Two protons and two neutrons in the 0f7/2 shell with pairing and a hexadecapole force: bounds on the lowest I = 8, T = 0 level

Two protons and two neutrons occupy one j = 7/2 orbit, a finite basis of 16 states, as in the simplest model of ⁴⁴Ti on a ⁴⁰Ca core. In MeV,
H = −2 n₀ − 0.37 n₁ + 0.33 n₂ + 0.44 n₃ − 0.11 n₄ − 0.45 n₅ + 0.33 n₆ − 0.07 n₇,
where n_J counts the pairs of angular momentum J = 0, …, 7 (isospin 1 for even J, 0 for odd). The pair energies are those of a hexadecapole–hexadecapole attraction, rounded, with a further 1 MeV of attraction for J = 0. Bound E, the lowest of the three levels with total spin I = 8 and isospin T = 0.

Bounds are rounded outwards (lower ones down, upper ones up). Gaps and percentages come from the printed numbers.

⟨H⟩ depends only on the mean n_J ≥ 0, so minimizing it under any conditions that every state obeys bounds E from below. There are 4·3/2 = 6 pairs, so E ≥ 6·(−2) = −12. Written as a sum over pairs, T² fixes Y = n₀ + n₂ + n₄ + n₆ at T(T + 1)/2 + 3·4·2/8 = 3. Likewise I² fixes X = 2 n₁ + 6 n₂ + 12 n₃ + 20 n₄ + 30 n₅ + 42 n₆ + 56 n₇ at I(I + 1) + 4·2·j(j + 1) = 72 + 126 = 198. These sum rules give −4.55, at n₀ = 16/7, n₆ = 5/7 and n₇ = 3.

The square of the rank-k multipole operator (k = 2, …, 7) can't be negative. Recoupled into pairs, it is G_k = 4 + 2 Σ R_k(J) n_J ≥ 0, with R_k(J) = −8(−1)^J{7/2 7/2 J; 7/2 7/2 k} (a 6j symbol). The isovector one (k ≥ 1) is G′_k = 12 + 2 (Σ_(J even) − 3 Σ_(J odd)) R_k(J) n_J ≥ 0. The SO(5) quasi-spin Casimir gives n₀ = [(4 − v)(18 − v)/4 + t(t + 1)]/8 at seniority v and reduced isospin t. State counting allows (v, t) = (4, 0), so n₀ = 0.

Of these 14 inequalities the minimum violates five. Each step imposes the violated one that raises the bound most. Only the closest runners-up are named.
1. Imposing n₀ ≤ 0 gives E ≥ −0.98, at n₄ = 3, n₅ = 15/13 and n₇ = 24/13. In its place, G′₁ (which was −6.1) would give −3.57, G₅ (which was −0.65) would give −4.16 and G₇ (which was −0.57) would give −4.18.
Now all 14 hold. The linear program's multipliers give a certificate, in which no term after the first is negative in this sector. Using Σ n_J = 6,
H = −318/325 + (159/325) n₁ + (419/650) n₂ + (1499/1300) n₃ + (77/650) n₆ + (2077/1300) (−n₀) + (158/325) (Y − 3) + (19/1300) (X − 198) ≥ −318/325.
Leaving out one group at a time, the linear program falls to −3.57 without seniority, and can spare the G′_k, the even-rank G_k or the odd-rank G_k.

Trial states in this sector bound E from above. One of greatest G₂, with n_J ≈ 0, 0.40, 0.84, 0.20, 0.93, 0.57, 1.23, 1.83, gives E ≤ 0.14. The best I = 8, T = 0 vector in 14 determinants (4 ms), with n_J ≈ 0, 0.0004, 0.05, 0.18, 2.39, 1.29, 0.56, 1.53, gives E ≤ −0.66. The best vector's excess of 0.32 MeV over −0.98 comes from the certificate's terms (multiplier times value in the unrounded state), led by (1499/1300)·0.180 for n₃ (65%), (77/650)·0.561 for n₆ (21%) and (419/650)·0.0530 for n₂ (11%). The other 3% is rounding and smaller terms.

For O of the form a†a†a† (T1) or a†a†a (T2), the three-body terms of O†O + OO† ≥ 0 cancel, which leaves 37 matrix conditions on the n_J, of size ≤ 8. Step 1 violates two, above all T2 at rank 5/2 and isospin 3/2. That one implies 4 n₀ + 158 n₁ + 12 n₂ + 123 n₃ + 33 n₄ + 33 n₅ + 63 n₆ − 78 n₇ ≥ 0, where step 1 has −6.9, and this cut alone gives −0.98. With all 37, a minimum (uncertified) has n_J ≈ 0.00, 0.00, 0.00, 0.00, 2.83, 1.30, 0.17, 1.70.
conditions | E ≥ | gap | time
sum rules | −4.55 | 159% | <1 ms
linear program | −0.98 | 13% | <1 ms
+ T1 | −0.98 | 13% | 10 ms
+ T2 | −0.96 | 12% | 30 ms
Gaps to the upper bound are shares of the 2.44 MeV spread of the pair energies. So −0.96 ≤ E ≤ −0.66 MeV, with the lower bound from the T2 row, whose own certificate isn't printed.

For 4 nucleons and I = 8, each isospin has its own value of Y, and so its own two lower bounds and upper bound:
T | levels | linear program | + T1, T2 | E ≤
0 | 3 | −0.98 | −0.96 | −0.66
1 | 2 | −0.46 | −0.39 | −0.09
2 | 1 | 0.90 | 1.14 | 1.25
This proves that T = 0 lies lowest, by at least 0.27 MeV.